The order of the low levels of LiHeH₂⁵⁺ (75° rhombus, R = 1.25 bohr)

Two electrons move in the continuum around fixed nuclei: Li, H(1), He and H(2) go round a rhombus of side R, whose angle at Li is 75°, where R = 1.25. In atomic units Ĥ = h₁ + h₂ + 1/r₁₂, with h = −∇²/2 − 3/r_Li − 1/r_H(1) − 2/r_He − 1/r_H(2). Energies omit the nuclear repulsion, 2·2/1.25 + 2·3/1.25 + 1/1.5219 + 6/1.9834 ≈ 11.682. The point group is C2v, with Li at (0, 0, 0.85), H(1) at (0, 0.76, −0.14), He at (0, 0, −1.13) and H(2) at (0, −0.76, −0.14). Levels are numbered 1¹A₁, 2¹A₁, … in each sector. How much of their order can be proved?

Bounds are rounded outwards (lower ones down, upper ones up). Gaps come from the printed numbers.

The states of h below −1.28 are counted by the eigenvalues above 1 of its Birman–Schwinger kernel. Expanding that in 2024 Sturmians, with a bound on the rest, shows that eigenvalue number 28 is at most 0.975, so there are only 27: 12×a₁ + 6×b₂ + 6×b₁ + 3×a₂. Gaussian orbitals |i⟩ approximate those, and 2×b₁ + 2×b₂ + 5×a₁ + a₂ more allow for correlation. Bounds on their residuals prove h ≥ Σ eᵢ|i⟩⟨i| − 1.28(1 − P), where P projects on all 37. These are the main ones used below, with their radius about the centre of charge, their mean inverse distance from each kind of centre (which shows where they sit) and their e:

orbital | √⟨r²⟩ | ⟨1/r_Li⟩ | ⟨1/r_H(1)⟩ | ⟨1/r_He⟩ | e
1a₁ | 0.957 | 2.89 | 0.86 | 0.54 | −7.192
2a₁ | 1.14 | 0.79 | 0.97 | 1.75 | −5.341
1b₂ | 1.26 | 0.82 | 1.14 | 0.69 | −3.974
3a₁ | 1.30 | 0.95 | 0.96 | 1.31 | −3.701
1b₁ | 1.4 | 0.84 | 0.75 | 0.62 | −3.469
4a₁ | 2.0 | 0.84 | 0.58 | 0.45 | −2.865
2b₂ | 1.7 | 0.73 | 0.69 | 0.66 | −2.668
2b₁ | 1.8 | 0.66 | 0.59 | 0.68 | −2.524
5a₁ | 2.3 | 0.55 | 0.53 | 0.63 | −2.352

Without repulsion a configuration has its bare energy, the sum of its e. A state with an electron outside P is only known to lie above −7.192 − 1.28 = −8.472, a ceiling on every bound from these orbitals. Bazley's projection restores part of the repulsion: by Cauchy–Schwarz, 1/r₁₂ is at least the operator that is (Q r₁₂ Q)⁻¹ on a set Q of configurations and 0 elsewhere, so that replacement lowers every level. Here Q holds all 1369 products, and the true Ĥ in the same space gives upper bounds (42 s). Each gap is relative to the level's distance below the one-electron ion at −7.188.

level | leading configuration (uncertified) | its bare energy | lower | upper | gap
1¹A₁ | (1a₁)² 91% | −7.192 − 7.192 = −14.384 | −12.898 | −12.773 | 2.2%
1³A₁ | 1a₁ 2a₁ 99% | −7.192 − 5.341 = −12.533 | −11.918 | −11.908 | 0.21%
2¹A₁ | 1a₁ 2a₁ 89% | −7.192 − 5.341 = −12.533 | −11.769 | −11.716 | 1.2%
1³B₂ | 1a₁ 1b₂ 98% | −7.192 − 3.974 = −11.166 | −10.457 | −10.426 | 0.96%
1¹B₂ | 1a₁ 1b₂ 96% | −7.192 − 3.974 = −11.166 | −10.387 | −10.332 | 1.7%
2³A₁ | 1a₁ 3a₁ 98% | −7.192 − 3.701 = −10.893 | −10.195 | −10.171 | 0.80%
3¹A₁ | 1a₁ 3a₁ 91% | −7.192 − 3.701 = −10.893 | −10.046 | −9.965 | 2.9%
1³B₁ | 1a₁ 1b₁ 96% | −7.192 − 3.469 = −10.661 | −9.959 | −9.941 | 0.65%
1¹B₁ | 1a₁ 1b₁ 92% | −7.192 − 3.469 = −10.661 | −9.894 | −9.864 | 1.1%
4¹A₁ | (2a₁)² 93% | −5.341 − 5.341 = −10.682 | −9.665 | −9.600 | 2.7%
3³A₁ | 1a₁ 4a₁ 93% | −7.192 − 2.865 = −10.057 | −9.439 | −9.422 | 0.76%
5¹A₁ | 1a₁ 4a₁ 81% | −7.192 − 2.865 = −10.057 | −9.383 | −9.350 | 1.5%
2³B₂ | 1a₁ 2b₂ 95% | −7.192 − 2.668 = −9.860 | −9.248 | −9.225 | 1.1%
2¹B₂ | 1a₁ 2b₂ 90% | −7.192 − 2.668 = −9.860 | −9.205 | −9.163 | 2.1%
2³B₁ | 1a₁ 2b₁ 94% | −7.192 − 2.524 = −9.716 | −9.145 | −9.119 | 1.3%
2¹B₁ | 1a₁ 2b₁ 89% | −7.192 − 2.524 = −9.716 | −9.109 | −9.066 | 2.3%
4³A₁ | 1a₁ 5a₁ 90% | −7.192 − 2.352 = −9.544 | −9.077 | −9.063 | 0.75%

The same calculation puts every other level at −9.043 or above, so exactly 9·1 + 8·3 = 33 states lie lower, counting each level's spin and spatial degeneracy. The proved order is 1¹A₁ < 1³A₁ < 2¹A₁ < 1³B₂ < 1¹B₂ < 2³A₁ < 3¹A₁ < 1³B₁ < 1¹B₁ < 4¹A₁ < 3³A₁ < 5¹A₁ < 2³B₂ < 2¹B₂ < 2³B₁ < {2¹B₁, 4³A₁}, with overlapping enclosures in braces. Repulsion puts 1¹B₁ below 4¹A₁, although 1a₁ 1b₁ starts 0.021 above (2a₁)².

Separate Temple–Lehmann bounds with correlated Gaussians narrow 1¹A₁ to [−12.7829029, −12.7828217], 1³A₁ to [−11.9086002, −11.9085365] and 1³B₂ to [−10.430585, −10.430351].

Where one configuration makes up at least half of both a triplet and a singlet of the same symmetry, the best of these enclosures test Hund's rule. The means are those of the pure configuration in each spin:

configuration | levels | ⟨r₁₂⟩ | ⟨1/r₁₂⟩ | singlet − triplet | lower level
1a₁ 2a₁ | 1³A₁, 2¹A₁ | 1.76, 1.63 | 0.638, 0.819 | [0.1395365, 0.1926002] | triplet
1a₁ 1b₂ | 1³B₂, 1¹B₂ | 1.52, 1.40 | 0.761, 0.898 | [0.043351, 0.098585] | triplet
1a₁ 3a₁ | 2³A₁, 3¹A₁ | 1.66, 1.57 | 0.731, 0.944 | [0.125, 0.230] | triplet
1a₁ 1b₁ | 1³B₁, 1¹B₁ | 1.55, 1.44 | 0.758, 0.894 | [0.047, 0.095] | triplet
1a₁ 4a₁ | 3³A₁, 5¹A₁ | 1.75, 1.70 | 0.677, 0.812 | [0.039, 0.089] | triplet
1a₁ 2b₂ | 2³B₂, 2¹B₂ | 1.84, 1.79 | 0.663, 0.751 | [0.020, 0.085] | triplet
1a₁ 2b₁ | 2³B₁, 2¹B₁ | 2.00, 1.96 | 0.609, 0.673 | [0.010, 0.079] | triplet